Resonant atoms and molecules on the triangular superlattice at filling 1

Each site of the infinite triangular superlattice (a triangular lattice with A on one of its three sublattices and B on the others) holds any number of atoms a and molecules b, with n = n_a + 2n_b. An A site (1/3 of all) has 6 AB bonds, and a B site has 3 AB bonds and 3 BB bonds.
H = −Σ_AB K_ij − 2 Σ_BB K_ij + Σ u_i, with K_ij = a_i†a_j + ½b_i†b_j + h.c. and u = 30n(n − 1) + 60n_b − 15(b†a² + h.c.), to which B sites add −40n.
Bound e, the lowest energy per site at mean density ⟨n⟩ = 1.

Bounds and percentage ranges are rounded outwards (lower ends down, upper ends up). Gaps and other percentages come from the printed numbers.

Anderson's bound writes H as a sum of overlapping cluster Hamiltonians h, each at least its lowest level. Single bonds need no chemical potential here. Each h conserves N = Σ n, so small N can be diagonalized (levels at or near the minimum are rounded down, to certified floors). For the tail of large N, h is bounded by a sum of one-site floors, since ±K_ij ≤ n_i + n_j, and b†a² + h.c. ≤ 4n_b + ¼n_a(n_a − 1) gives u ≥ −(105/4)n + (105/4)n² before the shift on B.
An AB bond, from A to B, has h = −K₁₂ + (1/6)u₁ + (1/9)u₂. On |0, b⟩, |0, a²⟩, |b, 0⟩, |a, a⟩, |a², 0⟩ it is [40/9, −(5/3)√2, −1/2, 0, 0; −(5/3)√2, −20/9, 0, −√2, 0; −1/2, 0, 20, 0, −(5/2)√2; 0, −√2, 0, −40/9, −√2; 0, 0, −(5/2)√2, −√2, 10]. For N = 0…3 the lowest levels are 0, −4.659, −5.3591, −3.725. For whole n the floor is 4.375n² − 5.375n ≥ 8n − 9.25 on A and (35/12)n² − (301/36)n ≥ 8n − 137/6 on B, so h ≥ 8N − 385/12, which is at least −0.0834 from N = 4 on.
A BB bond has h = −2K₁₂ + (2/9)(u₁ + u₂). On |b, 0⟩, |a, a⟩, |a², 0⟩ (symmetrized) it is [71/9, 0, −(10/3)√2; 0, −160/9, −4; −(10/3)√2, −4, −40/9]. For N = 0…4 the lowest levels are 0, −10.889, −18.9478, −18.94, −14.592. For whole n the floor is (35/6)n² − (301/18)n ≥ 10n − 271/9 on each end, so h ≥ 10N − 542/9, which is at least −10.2223 from N = 5 on.
So e ≥ 2 × (−5.3591) − 18.9478 ≥ −29.666.

Trial states bound e from above. The best Gutzwiller product of one-site states that was found has probabilities P(0), P(1), … ≈ 0.386, 0.608, 0.006, <0.001, … with |⟨a⟩| = 0.57 and |⟨b⟩| = 0.01 on A, and 0.012, 0.788, 0.197, 0.003, <0.001, … with |⟨a⟩| = 0.68 and |⟨b⟩| = 0.03 on B. From its unrounded amplitudes, on-site energy −24.3049 and hopping −3.376 give e ≤ −27.680. Products of clusters of 2 and 1 sites, holding 1/3 of the BB bonds, give −27.733. Those of 3 sites, holding 1/3 of the AB bonds and 1/3 of the BB bonds, give −27.759. Those of 4 sites, holding 5/12 of the AB bonds and 5/12 of the BB bonds, give −27.781.

In the table, a cluster's bonds first have equal weights within a class, each with its share of its ends. Then each u, n and bond gets its own weight. The chemical potential is optimized for every entry. Sectors up to the listed N are certified one by one, on symmetric states, which hold the lowest level by Perron–Frobenius. Gaps from the reweighted bounds to −27.781 are relative to T = 3.46, the size of the hopping energy in the cluster product.
clusters | sites | N ≤ | states in the largest sector | e ≥ (equal) | e ≥ (reweighted) | gap | seconds
bonds | 2, 2 | 18 | 385 | −29.665 | −29.404 | 47% | 0.5
pairs of adjacent bonds of one class | 3, 3, 3 | 8 | 158 | −29.033 | −28.858 | 31% | 0.3
triangles | 3 | 8 | 158 | −29.187 | −29.187 | 41% | 0.06
two triangles on one bond | 4, 4 | 10 | 1572 | −28.755 | −28.658 | 25% | 0.6

Once averaged over the lattice's symmetries, a state has the same ⟨n⟩, ⟨u⟩ and ⟨K⟩ throughout each class, and reweighting exploits that. The optimum of the equally weighted two triangles on one bond has these uncertified averages:
part | averages | its best share of the class's u or K
α: 1 A site of degree 3 | ⟨n⟩ = 0.59, ⟨u⟩ = 0.15 | 0.19
β: 1 B site of degree 3 | ⟨n⟩ = 1.15, ⟨u⟩ = −36.71 | 0.32
γ: 2 B sites of degree 2 | ⟨n⟩ = 1.13, ⟨u⟩ = −37.08 | 0.24
1 AB bond α–β | ⟨K⟩ = 0.99 | 0.16
2 AB bonds α–γ | ⟨K⟩ = 0.98 | 0.07
2 BB bonds β–γ | ⟨K⟩ = 1.15 | 0.69
δ: 2 A sites of degree 2 | ⟨n⟩ = 0.76, ⟨u⟩ = 0.34 | 0.81
ε: 2 B sites of degree 3 | ⟨n⟩ = 1.18, ⟨u⟩ = −36.47 | 0.44
4 AB bonds δ–ε | ⟨K⟩ = 0.99 | 0.77
1 BB bond ε–ε | ⟨K⟩ = 1.26 | 0.31
After reweighting, ⟨u⟩ = 0.29 on A sites, ⟨u⟩ = −36.62 on B sites, ⟨K⟩ = 0.96 on AB bonds and ⟨K⟩ = 1.21 on BB bonds. Leaving the weights of n, of u or of the bonds unoptimized gives −28.708, −28.670 or −28.672. With all weights free, also making equivalent sites agree on every P(n) up to n = 4 adds nothing visible. Thus −28.658 ≤ e ≤ −27.781, and the Gutzwiller bound is too high by 2.9% to 29% of T.

With the hopping scaled by s, using reweighted two triangles on one bond:
s | e ≥ | Gutzwiller e ≤
1/4 | −26.754 | −26.666
1/2 | −27.067 | −26.666
3/4 | −27.700 | −26.962
5/4 | −29.835 | −28.615
3/2 | −31.148 | −29.695
2 | −34.039 | −32.171
As e is concave in s, the true hopping energy at s = 1 is at least (−34.039 + 27.781)/1 = −6.258 and at most (−27.781 + 27.067)/0.5 = −1.428.